Which orbitals give the best lower bound from a few operators: 6 electrons in 5 orbitals of methyl hydroperoxide with its C–O2 bond stretched to 1.60 Å

Methyl hydroperoxide (CH₄O₂, SMILES COO, with its heavy atoms numbered from the left), with its C–O2 bond stretched from 1.40 to 1.60 Å. Bond lengths in Å: C–H5 1.09. We keep 6 electrons in 5 delocalized RHF/def2-SVP orbitals, named by their main parts, and freeze the other 20. Filled in the mean field: 1 = σ(C–O2) + σ(C–H5), 2 = σ(C–O2) − σ(C–H5), 3 = p(O2). Empty: 4 = σ*(C–O2), 5 = σ*(C–H5).

Let a_p and b_p remove an up and a down electron from orbital p, and E_pq = a_p†a_q + b_p†b_q. Then H = Σ h_pq E_pq + ½ Σ (pq|rs) (E_pq E_rs − δ_qr E_ps) is defined by these rounded integrals, with h_pq = h_qp and (pq|rs) = (qp|rs) = (rs|pq). Any others are set to zero. That can drop small repulsion integrals, apart from their mean field, which we add to h. With that and the rounding, this H is only a model of the active space. Energies are in millihartree.
h11 = −3439, h22 = −2753, h33 = −3008, h44 = −2574, h55 = −1759, h12 = −263, h13 = −82, h14 = 206, h15 = −106, h23 = 106, h24 = 240, h25 = 165, h34 = 42, h35 = 88, h45 = −48
(11|11) = 671, (11|22) = 474, (11|33) = 559, (11|44) = 605, (11|55) = 416, (22|22) = 564, (22|33) = 369, (22|44) = 468, (22|55) = 559, (33|33) = 742, (33|44) = 504, (33|55) = 285, (44|44) = 620, (44|55) = 438, (55|55) = 624
(12|12) = 111, (13|13) = 45, (14|14) = 146, (15|15) = 31, (23|23) = 52, (24|24) = 56, (25|25) = 121, (34|34) = 23, (35|35) = 13, (45|45) = 26
(11|12) = 88, (11|13) = 28, (11|14) = −43, (11|15) = 37, (11|23) = −26, (11|24) = −69, (11|25) = −52, (11|34) = −16, (11|35) = −23, (11|45) = 19, (22|12) = −62, (22|13) = −26, (22|14) = 29, (22|15) = 13, (22|23) = 52, (22|24) = 13, (22|25) = −10, (22|34) = 10, (22|35) = 5, (22|45) = 6, (33|12) = 120, (33|13) = 44, (33|14) = −145, (33|15) = 9, (33|23) = −93, (33|24) = −97, (33|25) = −20, (33|34) = −19, (33|35) = −40, (33|45) = 6, (44|12) = 66, (44|13) = 13, (44|14) = 4, (44|15) = 44, (44|23) = −17, (44|24) = −29, (44|25) = −88, (44|34) = −7, (44|35) = −29, (55|12) = −104, (55|13) = −27, (55|14) = 80, (55|15) = 9, (55|23) = 80, (55|24) = 41, (55|25) = 6, (55|34) = 8, (55|35) = 18, (55|45) = 10
(12|13) = 13, (12|14) = −72, (12|15) = −2, (12|23) = −62, (12|24) = −41, (12|25) = −21, (12|34) = −2, (12|35) = −17, (12|45) = −13, (13|14) = −20, (13|23) = 3, (13|24) = −10, (13|25) = −2, (13|34) = −28, (13|35) = −5, (13|45) = 4, (14|15) = 23, (14|23) = 43, (14|24) = 58, (14|25) = −32, (14|34) = 8, (14|35) = 8, (14|45) = 7, (15|24) = −6, (15|25) = −49, (15|35) = −14, (15|45) = 8, (23|24) = 31, (23|25) = 11, (23|34) = −7, (23|35) = 13, (23|45) = 5, (24|25) = −9, (24|34) = 5, (24|35) = 8, (24|45) = −18, (25|35) = 33, (25|45) = 17, (34|35) = 2, (34|45) = −5, (35|45) = 4

E₀ is the lowest energy of this finite-basis H for 6 electrons with total spin 0. ⟨H⟩ is linear in the moments γ_pq = ⟨E_pq⟩ and Γ(pq|rs) = ⟨E_pq E_rs⟩ − δ_qr γ_ps, the spin-free one- and two-electron reduced density matrices (RDMs). As H is real, we can take the state to be real, with γ_pq = γ_qp and Γ(pq|rs) = Γ(rs|pq) = Γ(qp|sr). Minimizing ⟨H⟩ over all values of the moments that meet a chosen set of necessary conditions is a semidefinite program, and gives a lower bound (the variational 2-RDM method, or bootstrap).

Our operators are the excitations E_pq, the triplet excitations M_pq = √6 b_p†a_q, the singlet pairs S_pq = b_q a_p + b_p a_q, the triplet pairs T_pq = √6 a_q a_p, the hole pairs S† and T†, and c_p = √2 a_p and c†. The square roots only clear fractions. Averaging a state over all directions of its spin leaves γ and Γ unchanged, so we always do so, for trial states too. Then γ and Γ determine the averages of our operators' products. Normal ordering gives
⟨E_pq†E_rs⟩ = δ_pr γ_qs + Γ(qp|rs)
⟨M_pq†M_rs⟩ = 3δ_pr γ_qs − Γ(qp|rs) − 2Γ(qs|rp)
⟨S_pq†S_rs⟩ = Γ(pr|qs) + Γ(ps|qr)
⟨T_pq†T_rs⟩ = Γ(pr|qs) − Γ(ps|qr)
For holes, add 2δ_pq w_rs + 2δ_rs w_pq − δ_ps w_rq − δ_rq w_ps to each Γ(pq|rs), where w = δ − γ.

The N-representability conditions that we impose are:
- Sum rules, two for the number of electrons and one for the total spin: Σ γ_pp = 6, Σ_r Γ(pq|rr) = 5γ_pq and Σ_r Γ(pr|rq) = −γ_pq.
- Box bounds: 0 ≤ γ_pp ≤ 2, 0 ≤ Γ(pp|qq) ≤ 4, and any other γ is within ±1 and Γ within ±2.
- ⟨A†A⟩ ≥ 0 for each single operator A above.
- The square O†O has ⟨O†O⟩ ≥ 0 for every real combination O of the operators in a chosen basis, so that their moment matrix ⟨A†B⟩ is positive semidefinite. It has a block for each type of operator, and the constant 1 counts as type E. Complete blocks give the P (S, T), Q (S†, T†) and G (E, M) conditions.

This H is small enough to diagonalize, so we do that first. To make a trial state, we take the main kets of the exact lowest state, and optimize and round their amplitudes. This trial state, which we don't normalize, gives an upper bound. In its kets, pq creates the singlet pair a_p†b_q† + a_q†b_p†, and pp creates a_p†b_p†.
ψ = 500|11 22 33⟩ − 44|22 33 44⟩ − 36|11 33 55⟩ + 21|12 33 44⟩ − 19|11 33 44⟩ − 14|12 33 55⟩ + 11|11 23 55⟩ − 7|11 22 44⟩ − 7|22 33 45⟩ − 7|22 33 55⟩ + 6|14 22 33⟩ + 5|33 44 55⟩ − 4|11 22 55⟩ + 4|11 24 33⟩ − 4|13 22 55⟩ + 4|14 25 33⟩ + 3|11 33 45⟩ − 3|12 33 45⟩ + 3|13 22 44⟩ − 2|11 24 35⟩ − 2|14 22 35⟩ − |23 44 55⟩
Its energy is U ≈ −11267.295, and its correlation energy, counted from its first ket, is 36. The orbitals hold 1.98, 1.98, 2.00, 0.03 and 0.02 electrons, each rounded separately. By the gap we mean U minus the lower bound, and by a gain or loss a rise or fall of the lower bound. We also solve with complete blocks beforehand, and use that bound and E₀ to judge our progress and decide when to stop.

We start with these operators in the basis:
Complete blocks: T
The bound is then −24604.

A complete block is the same condition in any orbitals, but a few operators are not, and nor are the box bounds. We add up to 23 operators in these orbitals, and then start again in localized orbitals that span the same space. To set that budget, we made a first run in each set of orbitals, not shown here. Each could go past 11 operators while its gap was still large, but had to stop once it had 23 or more. They added 23 and 23 respectively, and both were cut off with their gaps still large. We took the smallest number, but at least 11. At each step we look for single operators or small groups that would rule out the current minimizer, and shortlist them, mainly by cheap estimates that use ψ. We try each candidate by solving again, and keep the one that raises the bound most per operator. Those that we show or work through are picked afterwards: the winner, and a sample that favours large gains and violations. Choices are made before rounding, and ties or very near ties are broken arbitrarily. Gains, losses and computed bounds follow from the rounded gaps, so a very small gain or loss shows as zero. Moments, matrix entries, weights and other diagnostics are each rounded from unrounded values, so they can disagree in the last digits, or show as zero when small. Numbers are computed in floating point unless they are called proved. Proved bounds are rounded outwards, and the windows between them come from the printed numbers. By the minimizer we mean the optimal moments, taken near their analytic centre if they aren't unique.

The dual solution is a certificate: it writes ⟨H⟩ as the bound plus nonnegative terms, such as weighted squares. A term's slack is its value in ψ, so the slacks add up to the gap and show where the bound, or ψ, falls short. In a tight certificate, an operator's square can therefore have a large weight only if the operator nearly annihilates ψ. A certificate's split into squares isn't unique, so squares that we quote in different places can come from different splits.

Step 1. The gap is 13337. We try 22 candidates, and show 7.
Terms with most slack, taking at most one from each block: 348(2 − Γ(12|55)) has 693; 236(2 − Γ(12|22)) has 474; 228(2 + Γ(14|55)) has 455.
The off-diagonal moments that lower the minimizer's energy most, relative to ψ, are Γ(14|33) = 2 (0.04 in ψ; coefficient −290 in ⟨H⟩, counting every term with this moment), Γ(12|33) = −2 (−0.01 in ψ; coefficient 240 in ⟨H⟩) and Γ(12|55) = 2 (0.01 in ψ; coefficient −208 in ⟨H⟩).
Gains from some candidates: E21 and E55 → 862; M12, M15 and M35 → 499; M13, M14 and M25 → 349; M14, M25 and M45 → 555; M15 and M25 → 879; S12†, S22† and S23† → 1425; S15† and S25† → 1038.
A larger group can help where its members can't. So when progress is slow, we may also add many of a block's operators at once, and repeatedly drop those that the certificate needs least. Of the groups along the way that are small enough for one step (never over 14) and keep over 15% of the gain that the pruning starts with, we take the one that gains most per operator. Blocks that are hardly violated or lack fewer than four operators are left out. A dash means that the operators added gain too little to be worth pruning, or that pruning left no such group.
block | lowest eigenvalue if complete | missing operators | gain from all | group left by pruning | its gain | per operator
E | −27 | 26 | 13294 | 1, E14, E21, E22, E23, E24, E25, E31, E34, E41, E55 | 7618 | 693
M | −41 | 25 | 12950 | M12, M13, M14, M15, M23, M24, M25, M31, M32, M33, M34, M35, M44, M45 | 9279 | 663
S | −23 | 15 | 11227 | S11, S12, S14, S15, S22, S23, S24, S25, S35, S44, S45 | 8139 | 740
S† | −23 | 15 | 12795 | S11†, S12†, S13†, S14†, S15†, S22†, S23†, S24†, S33†, S34†, S44†, S45†, S55† | 11351 | 873
T† | −2.3 | 10 | 345 | – | – | –
c† | −0.53 | 5 | 179 | – | – | –
We keep S11†, S12†, S13†, S14†, S15†, S22†, S23†, S24†, S33†, S34†, S44†, S45† and S55†.

In tables, O combines the new operators, and perhaps some already in the basis, so that its square has a negative average at the minimizer.

Steps 2 and 3, showing only what we keep:
step | gap | add | O | ⟨O†O⟩ | in ψ | gain
2 | 1986 | S25† | S25† − 0.7 S12† − 0.7 S24† | −11 | <0.1 | 780
3 | 1206 | S35† | S35† + 0.8 S24† + 0.6 S55† | −11 | 1.4 | 664

If a square averages to −v at the minimizer, forcing it up to zero should raise the bound by about kv²/2, where k is its stiffness. A new operator often gains more than that, since it allows other squares too. One extra solve gives the stiffness of every square: 1/k = gᵀ(∇²Φ)⁻¹g, where g is the gradient of that average with respect to the independent moments, and Φ = −μ Σ log det is the interior-point solver's barrier, summed over the blocks and scalar inequalities, at the central path's point with μ = gap/200. These estimates can be a poor guide, so we leave them out at steps where box bounds account for much of the gap.

Step 4. The gap is 542. We try 22 candidates, and show 9.
Terms with most slack: the square of T34 + 0.53 T13 − 0.37 T24 + 0.2 T23 + … with weight 105 has 202; the square of S14† − 0.93 S11† − 0.93 S44† − 0.92 S12† + … with weight 22 has 83.
(a) The minimizer has Γ(14|33) = 1.15 (0.04 in ψ; coefficient −290 in ⟨H⟩) and Γ(13|34) = −0.96 (−0.02 in ψ; coefficient −56 in ⟨H⟩). For A = T34†, B = T13† and C = T23†,
⟨A†A⟩ = 6 − 3γ33 − 3γ44 + Γ(33|44) − Γ(34|43) = 0.08
⟨A†B⟩ = 3γ14 + Γ(13|34) − Γ(14|33) = −1.66, ⟨B†B⟩ = 6 − 3γ11 − 3γ33 + Γ(11|33) − Γ(13|31) = 0
⟨A†C⟩ = 3γ24 + Γ(23|34) − Γ(24|33) = −1.24, ⟨B†C⟩ = −3γ12 + Γ(12|33) − Γ(13|32) = 0.08, ⟨C†C⟩ = 6 − 3γ22 − 3γ33 + Γ(22|33) − Γ(23|32) = 0
So O = A + 0.8B + 0.6C has ⟨O†O⟩ = −4.0, against less than 0.01 in ψ.
Adding T13†, T23† and T34† would give the enlarged matrix the lowest eigenvalue −2.0, whose eigenvector's square has stiffness 220, which suggests a gain of 440. They gain 249.
(b) The minimizer has Γ(45|45) = −1.56 (0.00 in ψ; coefficient 26 in ⟨H⟩), Γ(44|44) = 0.16 and Γ(55|55) = 0. For O = S44 + S55,
⟨O†O⟩ = 2Γ(44|44) + 2Γ(55|55) + 4Γ(45|45) = 0.32 + 0.00 − 6.24 = −5.92, against 0.10 in ψ.
Adding S44 and S55 would give eigenvalue −3.0 and stiffness 15, so we expect 68. They gain 24.
Gains from other candidates: E14, E22 and E33 → 101; E44, E45 and E54 → 26; M25 and M45 → 22; M45 and M54 → 24; T12† and T24† → 91; T13† and T24† → 13; T13†, T24† and T34† → 169.
We keep T13†, T23† and T34†. Since T34† puts an electron into the nearly full p(O2), it nearly annihilates ψ, and its square averages to only 0.0038 there. The new certificate has T34† in the square of T13† + 0.8 T34† + 0.49 T23†, with weight 114, and its cross terms with T34† supply −182 of the coefficient −290 of Γ(14|33) in ⟨H⟩.

Step 5. The gap is 293.2. We try 22 candidates, and show 7.
Slack in each block or other part of the certificate, leaving out any that rounds to zero: box bounds 1, single operators 2, S† 142, T 148.
Terms with most slack: the square of T34 − 0.83 T24 + 0.48 T45 + 0.38 T13 + … with weight 41 has 72; the square of S11† + 0.94 S22† + 0.87 S25† + 0.68 S44† + … with weight 24 has 65.
Off the diagonal, the energy is lowered most by Γ(14|33) = 0.32 (0.04 in ψ; coefficient −290 in ⟨H⟩), Γ(14|23) = −0.78 (0.00 in ψ; coefficient 86 in ⟨H⟩) and Γ(14|32) = −0.72 (0.00 in ψ; coefficient 86 in ⟨H⟩).
add | lowest eigenvector of the enlarged matrix | eigenvalue −v | eigenvector's square in ψ | k | kv²/2 | gain
E14, E23, E32 | 0.7 E14 + 0.5 E32 + 0.5 E23 | −1.0 | 0.02 | 380 | 190 | 88.5
M21, M34 | 0.7 M34 − 0.7 M21 | −0.63 | 0.020 | 130 | 26 | 28.6
M45, M54 | 0.7 M45 − 0.7 M54 | −4.9 | 0.07 | 13 | 156 | 34.5
S44, S55 | 0.7 S55 + 0.7 S44 | −3.4 | 0.05 | 32 | 185 | 35.5
T12† | 0.7 T12† − 0.7 T34† − 0.08 T23† − 0.06 T13† | −1.5 | <0.01 | 100 | 113 | 62.3
T24† | 0.7 T13† − 0.7 T24† + 0.2 T23† + … | −1.4 | 0.02 | 94 | 92 | 53.0
T35† | 0.7 T35† − 0.6 T23† + 0.4 T13† − 0.04 T34† | −0.72 | 0.001 | 39 | 10 | 13.3
We keep T12†, which puts a triplet pair into σ(C–O2) + σ(C–H5) and σ(C–O2) − σ(C–H5). Since T12† puts an electron into the nearly full σ(C–O2) − σ(C–H5), it nearly annihilates ψ, and its square averages to only 0.0010 there. The new certificate has T12† in the square of T34† + 0.81 T13† + 0.74 T23† − 0.33 T12†, with weight 80, and its cross terms with T12† supply 53 of the coefficient 86 of Γ(14|23) in ⟨H⟩.

Step 6. The gap is 230.9. We try 22 candidates, and show 12.
(a) The minimizer has Γ(12|34) = 0.68 (0.00 in ψ; coefficient −4 in ⟨H⟩) and Γ(14|32) = −0.67 (0.00 in ψ; coefficient 86 in ⟨H⟩). For A = T13† and B = T24†,
⟨A†A⟩ = 6 − 3γ11 − 3γ33 + Γ(11|33) − Γ(13|31) = 0.06
⟨A†B⟩ = Γ(12|34) − Γ(14|32) = 1.35, ⟨B†B⟩ = 6 − 3γ22 − 3γ44 + Γ(22|44) − Γ(24|42) = 0.12
So O = A − B has ⟨O†O⟩ = −2.5, against 0.04 in ψ.
Adding T24† would give eigenvalue −1.3 and stiffness 91, so we expect 77. It gains 55.5.
(b) The minimizer has Γ(45|45) = −1.73 (0.00 in ψ; coefficient 26 in ⟨H⟩), Γ(44|44) = 0 and Γ(55|55) = 0. For O = S44 + S55,
⟨O†O⟩ = 2Γ(44|44) + 2Γ(55|55) + 4Γ(45|45) = 0.00 + 0.00 − 6.92 = −6.92, against 0.10 in ψ.
Adding S44 and S55 would give eigenvalue −3.5 and stiffness 50, so we expect 306, except that a gain can't exceed the gap. They gain 41.6.
(c) The minimizer has Γ(34|45) = 0.33 (0.00 in ψ; coefficient −10 in ⟨H⟩), Γ(35|44) = 0.32 (0.00 in ψ; coefficient −58 in ⟨H⟩), Γ(33|55) = 0.19 (0.03 in ψ), γ44 = 0.15, γ55 = 0.12 and Γ(35|53) = −0.03. For O = M35 + 0.8 M44,
⟨O†O⟩ = [3γ55 − 2Γ(33|55) − Γ(35|53)] + 0.64[3γ44 − 3Γ(44|44)] − 1.6[2Γ(34|45) + Γ(35|44)] = 0.01 + 0.29 − 1.57 = −1.27, against 0.01 in ψ.
Adding M35 and M44 would give eigenvalue −0.79 and stiffness 100, so we expect 31. They gain 18.6.
Gains from other candidates: E44, E45 and E54 → 41.4; E45 and E54 → 38.2; M35 and M55 → 22.3; M44 and M45 → 2.2; M45 and M54 → 40.6; S35 and S55 → 23.6; T14† → 13.7; T25† → 12.1; T45† → 8.1.
We keep T24†, which puts a triplet pair into σ(C–O2) − σ(C–H5) and σ*(C–O2). The new certificate has T24† in the square of T34† − 0.61 T24† + 0.42 T13† + 0.17 T23† + …, with weight 95, and its cross terms with T24† supply 49 of the coefficient 86 of Γ(14|32) in ⟨H⟩.

Step 7. The gap is 175.4. We try 22 candidates, and show 9.
(a) The minimizer has Γ(13|52) = −0.39 (0.00 in ψ; coefficient −4 in ⟨H⟩) and Γ(12|53) = 0.39 (0.00 in ψ; coefficient −34 in ⟨H⟩). For A = T15† and B = T23†,
⟨A†A⟩ = 6 − 3γ11 − 3γ55 + Γ(11|55) − Γ(15|51) = 0.01
⟨A†B⟩ = Γ(12|53) − Γ(13|52) = 0.78, ⟨B†B⟩ = 6 − 3γ22 − 3γ33 + Γ(22|33) − Γ(23|32) = 0.07
So O = A − B has ⟨O†O⟩ = −1.5, against 0.06 in ψ.
Adding T15† would give eigenvalue −1.0 and stiffness 42, so we expect 21. It gains 17.7.
(b) The minimizer has Γ(25|55) = −0.18 (0.00 in ψ; coefficient 12 in ⟨H⟩), Γ(22|55) = 0.09, Γ(25|52) = −0.02 and Γ(55|55) = 0. For O = S55 + 0.9 S25,
⟨O†O⟩ = 2Γ(55|55) + 0.81[Γ(22|55) + Γ(25|52)] + 3.6Γ(25|55) = 0.00 + 0.06 − 0.65 = −0.59, against 0.036 in ψ.
Adding S25 and S55 would give eigenvalue −0.32 and stiffness 210, so we expect 11. They gain 15.5.
(c) The minimizer has Γ(45|45) = −1.82 (0.00 in ψ; coefficient 26 in ⟨H⟩), γ44 = 0.08, γ55 = 0.10 and Γ(45|54) = −0.06. For O = E45 + E54,
⟨O†O⟩ = [γ55 + Γ(45|54)] + [γ44 + Γ(45|54)] + 2Γ(45|45) = 0.04 + 0.02 − 3.64 = −3.58, against 0.05 in ψ.
Adding E45 and E54 would give eigenvalue −1.8 and stiffness 180, so we expect 292, except that a gain can't exceed the gap. They gain 40.8.
Gains from other candidates: E45, E54 and E55 → 44.8; M35 and M44 → 7.3; M44 and M54 → 4.4; S44 and S55 → 42.2; M45 and M54 → 42.2; T35† → 11.7.
We keep S44 and S55.

Step 8. The gap is 133.2. We try 18 candidates.
Terms with most slack: the square of S25† − 0.46 S12† + 0.42 S15† + 0.42 S45† + … with weight 102 has 44; the square of T35 + 0.71 T15 − 0.64 T25 − 0.58 T45 + … with weight 30 has 24.
Off the diagonal, the energy is lowered most by Γ(14|33) = 0.28 (0.04 in ψ; coefficient −290 in ⟨H⟩), γ24 = −0.08 (0.01 in ψ; coefficient 480 in ⟨H⟩) and γ25 = −0.13 (0.00 in ψ; coefficient 330 in ⟨H⟩).
As a check, we then solve for each operator not yet in block S, with these gains: S11 → 2.7; S12 → 0.6; S13 → 0.0; S14 → 4.8; S15 → 4.8; S22 → 3.5; S23 → 0.3; S24 → 8.6; S25 → 11.7; S33 → 0.3; S34 → 0.9; S35 → 8.0; S45 → 4.2.
And for each not yet in block T†: T14† → 4.7; T15† → 19.3; T25† → 12.9; T35† → 12.6; T45† → 11.3.
The best of these is also the best of our candidates. We keep T15†, which puts a triplet pair into σ(C–O2) + σ(C–H5) and σ*(C–H5).

With 23 operators added, the bound is −11381.2 and the gap is 113.9.

The sum-of-squares certificate for the conditions that we chose, rounded to rational numbers and verified in exact arithmetic, proves E₀ ≥ −11381.2. These are some of its main squares:
weight | operator | slack
397 | S12† − 0.17 S14† + 0.12 S11† − 0.11 S23† + … | 3
92 | T25 − 0.33 T15 + 0.18 T35 + 0.15 T45 + … | 10
85 | T45 + 0.17 T24 − 0.14 T12 + 0.13 T34 + … | 12

With the trial state, we have proved −11381.2 ≤ E₀ ≤ −11267.2, a window of 114.0, or 3.2 times ψ's correlation energy. Our earlier diagonalization gave E₀ ≈ −11267.5, so the lower bound is off by 113.7 and the upper by 0.3.

Now take localized orbitals. In terms of the first set of orbitals χ, they are:
1 = σ(C–O2) ≈ 0.90χ1 + 0.44χ2 + 0.05χ3
2 = σ(C–H5) ≈ 0.44χ1 − 0.87χ2 − 0.21χ3
3 = p(O2) ≈ −0.21χ2 + 0.98χ3
4 = σ*(C–O2) ≈ χ4 − 0.05χ5
5 = σ*(C–H5) ≈ 0.05χ4 + χ5
The integrals are rounded afresh, so E₀ may change a little:
h11 = −3515, h22 = −2642, h33 = −3045, h44 = −2567, h55 = −1767, h12 = −115, h13 = −25, h14 = 294, h15 = −2, h23 = −45, h24 = −116, h25 = −217, h34 = −3, h35 = 47, h45 = −93
(11|11) = 768, (11|22) = 362, (11|33) = 633, (11|44) = 629, (11|55) = 364, (22|22) = 707, (22|33) = 262, (22|44) = 435, (22|55) = 635, (33|33) = 792, (33|44) = 508, (33|55) = 265, (44|44) = 619, (44|55) = 437, (55|55) = 626
(12|12) = 10, (13|13) = 54, (14|14) = 174, (15|15) = 10, (24|24) = 26, (25|25) = 152, (34|34) = 22, (35|35) = 4, (45|45) = 25
(11|12) = 19, (11|14) = −115, (11|15) = −7, (11|23) = 9, (11|24) = 35, (11|25) = 74, (11|35) = −16, (11|45) = 22, (22|12) = 5, (22|13) = 13, (22|14) = 89, (22|15) = 23, (22|23) = −9, (22|24) = 3, (22|25) = 4, (22|34) = 3, (22|35) = 16, (22|45) = 9, (33|12) = 7, (33|14) = −185, (33|15) = −15, (33|23) = 4, (33|24) = 25, (33|25) = 36, (33|35) = −37, (33|45) = 18, (44|12) = 14, (44|14) = −9, (44|15) = −3, (44|23) = 5, (44|24) = 21, (44|25) = 104, (44|35) = −7, (44|45) = 7, (55|12) = 2, (55|13) = 8, (55|14) = 89, (55|15) = 18, (55|23) = −8, (55|25) = −6, (55|34) = 2, (55|35) = 16, (55|45) = 3
(12|13) = 5, (12|14) = 7, (12|15) = 7, (12|23) = 2, (12|24) = 15, (12|25) = 11, (12|45) = 12, (13|15) = 3, (13|24) = 5, (13|25) = −2, (13|34) = −29, (13|35) = −2, (13|45) = 8, (14|15) = 12, (14|24) = −2, (14|25) = 35, (14|35) = 19, (14|45) = −8, (15|24) = 11, (15|25) = −5, (15|34) = 2, (15|35) = 2, (15|45) = 13, (23|24) = 3, (23|25) = 7, (24|25) = 6, (24|45) = 22, (25|35) = −5, (25|45) = −5

As before, we first diagonalize H, solve with complete blocks, and make a trial state:
ψ = 200|11 22 33⟩ − 22|22 33 44⟩ − 18|11 33 55⟩ − 3|11 22 44⟩ − 3|11 33 44⟩ + 3|14 22 33⟩ − 3|14 25 33⟩ − 2|14 22 35⟩ − 2|15 24 33⟩ + 2|33 44 55⟩ − |12 33 44⟩ − |12 33 55⟩ − |22 33 45⟩
Its energy is U ≈ −11272.912, and its correlation energy, counted from its first ket, is 36. The orbitals hold 1.97, 1.98, 2.00, 0.03 and 0.02 electrons.

With the same starting basis, the bound is −18265.

Steps 1 to 7, showing only what we keep:
step | gap | add | O | ⟨O†O⟩ | in ψ | gain
1 | 6992 | M31, M34 | M31 + M34 | −13 | <0.1 | 824
2 | 6168 | S11†, S14† | S11† − S14† | −7.6 | 0.04 | 641
3 | 5527 | S44† | S14† − 0.8 S44† | −5.9 | 2.6 | 828
4 | 4699 | S33† | S11† + 0.9 S33† | −6.4 | 0.06 | 262
5 | 4437 | S15†, S22†, S35†, S55† | S15† + S22† + S35† + 0.8 S55† | −40 | 2.0 | 1030
6 | 3407 | S25† | S14† + S25† | −7.9 | <0.01 | 753
7 | 2654 | S12†, S23† | S11† + S12† + 0.9 S23† | −25 | <0.1 | 845

Step 8. The gap is 1809. We try 34 candidates, and show 11.
Terms with most slack: the square of T34 + 0.87 T13 − 0.52 T23 − 0.39 T35 + … with weight 44 has 265; 94(2 + Γ(14|52)) has 189.
(a) The minimizer has Γ(14|15) = −2 (−0.01 in ψ; coefficient 24 in ⟨H⟩) and Γ(34|55) = −2 (0.00 in ψ; coefficient 4 in ⟨H⟩). For A = S45†, B = S11† and C = S35†,
⟨A†A⟩ = 2 − γ44 − γ55 + Γ(44|55) + Γ(45|54) = 1.05
⟨A†B⟩ = 2Γ(14|15) = −4, ⟨B†B⟩ = 4 − 4γ11 + 2Γ(11|11) = 0.03
⟨A†C⟩ = −γ34 + Γ(34|55) + Γ(35|54) = −4.18, ⟨B†C⟩ = 2Γ(13|15) = −0.13, ⟨C†C⟩ = 2 − γ33 − γ55 + Γ(33|55) + Γ(35|53) = 0.66
So O = A + 0.8B + 0.7C has ⟨O†O⟩ = −11, against 2.0 in ψ.
Adding S45† would constrain Γ(14|25), Γ(25|54), Γ(14|15), Γ(15|24) and 5 more, whose box-bound terms have slack 138 + 77 + 48 + 43 + 89 = 395. It gains 388.
(b) The minimizer has Γ(34|55) = −2 (0.00 in ψ; coefficient 4 in ⟨H⟩), Γ(35|54) = −2.00 (0.00 in ψ; coefficient 0 in ⟨H⟩), γ55 = 0.09, Γ(33|55) = 0.17, Γ(35|53) = −0.08, Γ(44|55) = 0.09 and Γ(45|54) = 0.08. For O = M35 − M45,
⟨O†O⟩ = [3γ55 − 2Γ(33|55) − Γ(35|53)] + [3γ55 − 2Γ(44|55) − Γ(45|54)] + 2[2Γ(34|55) + Γ(35|54)] = 0.01 + 0.01 − 12.00 = −11.98, against less than 0.1 in ψ.
Adding M35 and M45 would constrain Γ(34|53), Γ(15|33) and Γ(34|55), whose box-bound terms have slack 37 + 24 + 8 = 69. They gain 88, and separately they gain 61 and 20.
(c) The minimizer has Γ(24|44) = −1.60 (0.00 in ψ; coefficient 42 in ⟨H⟩) and γ44 = 1.03 (0.03 in ψ). For A = S24†, B = S25† and C = S44†,
⟨A†A⟩ = 2 − γ22 − γ44 + Γ(22|44) + Γ(24|42) = 0
⟨A†B⟩ = −γ45 + Γ(22|45) + Γ(24|52) = −3.99, ⟨B†B⟩ = 2 − γ22 − γ55 + Γ(22|55) + Γ(25|52) = 0.36
⟨A†C⟩ = −2γ24 + 2Γ(24|44) = −4.80, ⟨B†C⟩ = 2Γ(24|54) = −0.81, ⟨C†C⟩ = 4 − 4γ44 + 2Γ(44|44) = 1.80
So O = A + 0.7B + 0.7C has ⟨O†O⟩ = −12, against 1.9 in ψ.
Adding S24† would constrain Γ(14|52), Γ(22|24), Γ(12|14), Γ(24|52) and 4 more, whose box-bound terms have slack 189 + 72 + 28 + 25 + 71 = 385. It gains 315.
Gains from other candidates: E14 and E25 → 181; M21 → 0; M24 → 9; M41 → 0; S15 and S34 → 103; S13† → 70; S34† → 234; T13† and T34† → 83.
We keep S45†, which puts a singlet pair into σ*(C–O2) and σ*(C–H5).

Step 9. The gap is 1421. We try 33 candidates, and show 12.
(a) The minimizer has Γ(12|14) = −2 (0.00 in ψ; coefficient 14 in ⟨H⟩), γ11 = 1.95, γ22 = 1.53, γ44 = 1.06, Γ(11|11) = 1.91, Γ(22|44) = 1.29 and Γ(24|42) = −0.70. For O = S11† + S24†,
⟨O†O⟩ = [4 − 4γ11 + 2Γ(11|11)] + [2 − γ22 − γ44 + Γ(22|44) + Γ(24|42)] + 4Γ(12|14) = 0.02 + 0.00 − 8.00 = −7.98, against 0.06 in ψ.
Adding S24† would constrain Γ(14|52), Γ(22|24), Γ(12|14), Γ(23|42) and 2 more, whose box-bound terms have slack 189 + 72 + 28 + 24 + 31 = 344. It gains 509.
(b) The minimizer has Γ(14|52) = −2 (0.01 in ψ; coefficient 70 in ⟨H⟩), γ55 = 0.14, Γ(14|41) = −0.98 and Γ(25|52) = −0.02. For O = E14 + E25,
⟨O†O⟩ = [γ44 + Γ(14|41)] + [γ55 + Γ(25|52)] + 2Γ(14|52) = 0.08 + 0.12 − 4.00 = −3.80, against 0.06 in ψ.
Adding E14 and E25 would constrain Γ(14|52), whose box-bound term has slack 189. They gain 177.
(c) The minimizer has Γ(14|53) = −2 (0.00 in ψ; coefficient 38 in ⟨H⟩) and Γ(13|54) = −2 (0.00 in ψ; coefficient 16 in ⟨H⟩). For A = S15† and B = S34†,
⟨A†A⟩ = 2 − γ11 − γ55 + Γ(11|55) + Γ(15|51) = 0.04
⟨A†B⟩ = Γ(13|54) + Γ(14|53) = −4, ⟨B†B⟩ = 2 − γ33 − γ44 + Γ(33|44) + Γ(34|43) = 0
So O = A + B has ⟨O†O⟩ = −8.0, against 0.03 in ψ.
Adding S34† would constrain Γ(13|54), Γ(14|53), Γ(13|24), Γ(23|34) and 2 more, whose box-bound terms have slack 57 + 51 + 20 + 16 + 24 = 168. It gains 168.
Gains from other candidates: M11 → 0; M22 → 18; M43 → 7; M44 → 0; M45 → 15; M55 → 13; S15 and S34 → 102; S13† → 121; T13† and T34† → 106.
We keep S24†, which puts a singlet pair into σ(C–H5) and σ*(C–O2).

Step 10. The gap is 912. We try 30 candidates, and show 6.
Slack by part: box bounds 492, single operators 2, S† 191, T 227.
Terms with most slack: the square of T34 + 0.51 T13 − 0.15 T12 − 0.14 T45 + … with weight 80 has 136; the square of S55† − S45† − 0.95 S24† + 0.64 S22† + … with weight 17 has 107; 48(2 + Γ(14|53)) has 97.
Off the diagonal, the energy is lowered most by Γ(14|22) = −2 (0.05 in ψ; coefficient 178 in ⟨H⟩), Γ(14|33) = 1.01 (0.05 in ψ; coefficient −370 in ⟨H⟩), γ14 = −0.39 (0.03 in ψ; coefficient 588 in ⟨H⟩) and γ12 = 0.88 (0.00 in ψ; coefficient −230 in ⟨H⟩).
add | O | ⟨O†O⟩ | in ψ | gain
E14, E35, E53 | E14 + 0.9 E35 + 0.7 E53 | −7.2 | 1.0 | 195
M33 | M31 + 0.9 M34 + 0.8 M33 | −0.73 | 0.004 | 0
S15, S34 | S15 + S34 | −7.7 | 0.05 | 103
S13† | S13† + S22† | −7.9 | 0.03 | 244
S34† | S22† + S34† | −7.9 | 0.03 | 228
T13†, T34† | T13† + T34† | −4.6 | <0.01 | 262
We keep S13†, which puts a singlet pair into σ(C–O2) and p(O2).

Step 11. The gap is 668. We try 30 candidates, and show 10.
Slack by part: box bounds 159, single operators 4, S† 187, T 318.
Off the diagonal, the energy is lowered most by Γ(14|22) = −1.87 (0.05 in ψ; coefficient 178 in ⟨H⟩), Γ(14|33) = 0.95 (0.05 in ψ; coefficient −370 in ⟨H⟩) and γ14 = −0.39 (0.03 in ψ; coefficient 588 in ⟨H⟩).
add | eigenvector | −v | in ψ | k | kv²/2 | gain
E13, E45 | 0.7 E13 + 0.7 E45 | −1.9 | 0.02 | 330 | 596 | 103
M14, M35 | 0.7 M35 − 0.6 M14 − 0.3 M34 − 0.08 M31 | −7.0 | 0.03 | 8.6 | 211 | 137
M15 | 0.7 M15 − 0.5 M31 − 0.5 M34 | −0.18 | 0.002 | 40 | 1 | 2
M24 | 0.7 M24 − 0.6 M31 − 0.4 M34 | −2.9 | <0.01 | 3.5 | 15 | 13
M35 | 0.7 M35 − 0.6 M34 − 0.3 M31 | −2.8 | <0.01 | 5.8 | 23 | 28
M43 | 0.7 M34 + 0.7 M31 + 0.3 M43 | −0.27 | 0.53 | 36 | 1 | 2
M45 | 0.7 M45 + 0.5 M34 + 0.5 M31 | −1.0 | 0.03 | 8.0 | 4 | 3
S15, S34 | 0.7 S34 + 0.7 S15 | −3.9 | 0.02 | 80 | 608 | 103
S34† | 0.7 S34† + 0.4 S15† + 0.4 S22† + 0.3 S12† + … | −6.8 | 0.03 | 6.9 | 160 | 232
T13†, T34† | 0.7 T13† + 0.7 T34† | −2.3 | <0.01 | 180 | 476 | 215
We keep S34†, which puts a singlet pair into p(O2) and σ*(C–O2).

Steps 12 to 15, showing only what we keep:
step | gap | add | O | ⟨O†O⟩ | in ψ | gain
12 | 436 | T13†, T34† | T13† + T34† | −4.5 | <0.01 | 253
13 | 182.6 | M45, M54 | M45 − M54 | −11 | 0.1 | 42.8
14 | 139.8 | M24 | M24 − M54 | −1.4 | 0.08 | 30.8
15 | 109.0 | M15 | M15 − 0.9 M45 | −0.71 | 0.042 | 12.7

With 23 operators added, the bound is −11369.2 and the gap is 96.3.

The sum-of-squares certificate for the conditions that we chose, rounded to rational numbers and verified in exact arithmetic, proves E₀ ≥ −11369.3. These are some of its main squares:
weight | operator | slack
283 | S14† − 0.21 S11† + 0.1 S24† + 0.09 S25† + … | 2
246 | S11† + 0.17 S44† + 0.14 S12† + 0.04 S33† + … | 4
83 | T45 + 0.14 T12 − 0.13 T15 + 0.1 T13 + … | 13
To see why S11† and S44† go together, note that S11†|22 33 44⟩ = S44†|11 22 33⟩. These kets have amplitudes −22 and 200 in ψ, so they cancel in S11† + 0.11 S44†. Its square averages to 0.00020 in ψ, against 0.048 for S11† alone.

With the trial state, we have proved −11369.3 ≤ E₀ ≤ −11272.9, a window of 96.4, or 2.7 times ψ's correlation energy. Our earlier diagonalization gave E₀ ≈ −11273.4, so the lower bound is off by 95.9 and the upper by 0.5.

Each set of orbitals has its own trial state, and complete blocks would leave them gaps of 1.317 and 1.552. So to compare them, we give how far each gap is above that:
operators added, at most | delocalized orbitals | localized orbitals
0 | 13336 | 6990
5 | 13336 | 4697
9 | 13336 | 4435
14 | 1205 | 1419
18 | 291.9 | 434
23 | 112.6 | 94.7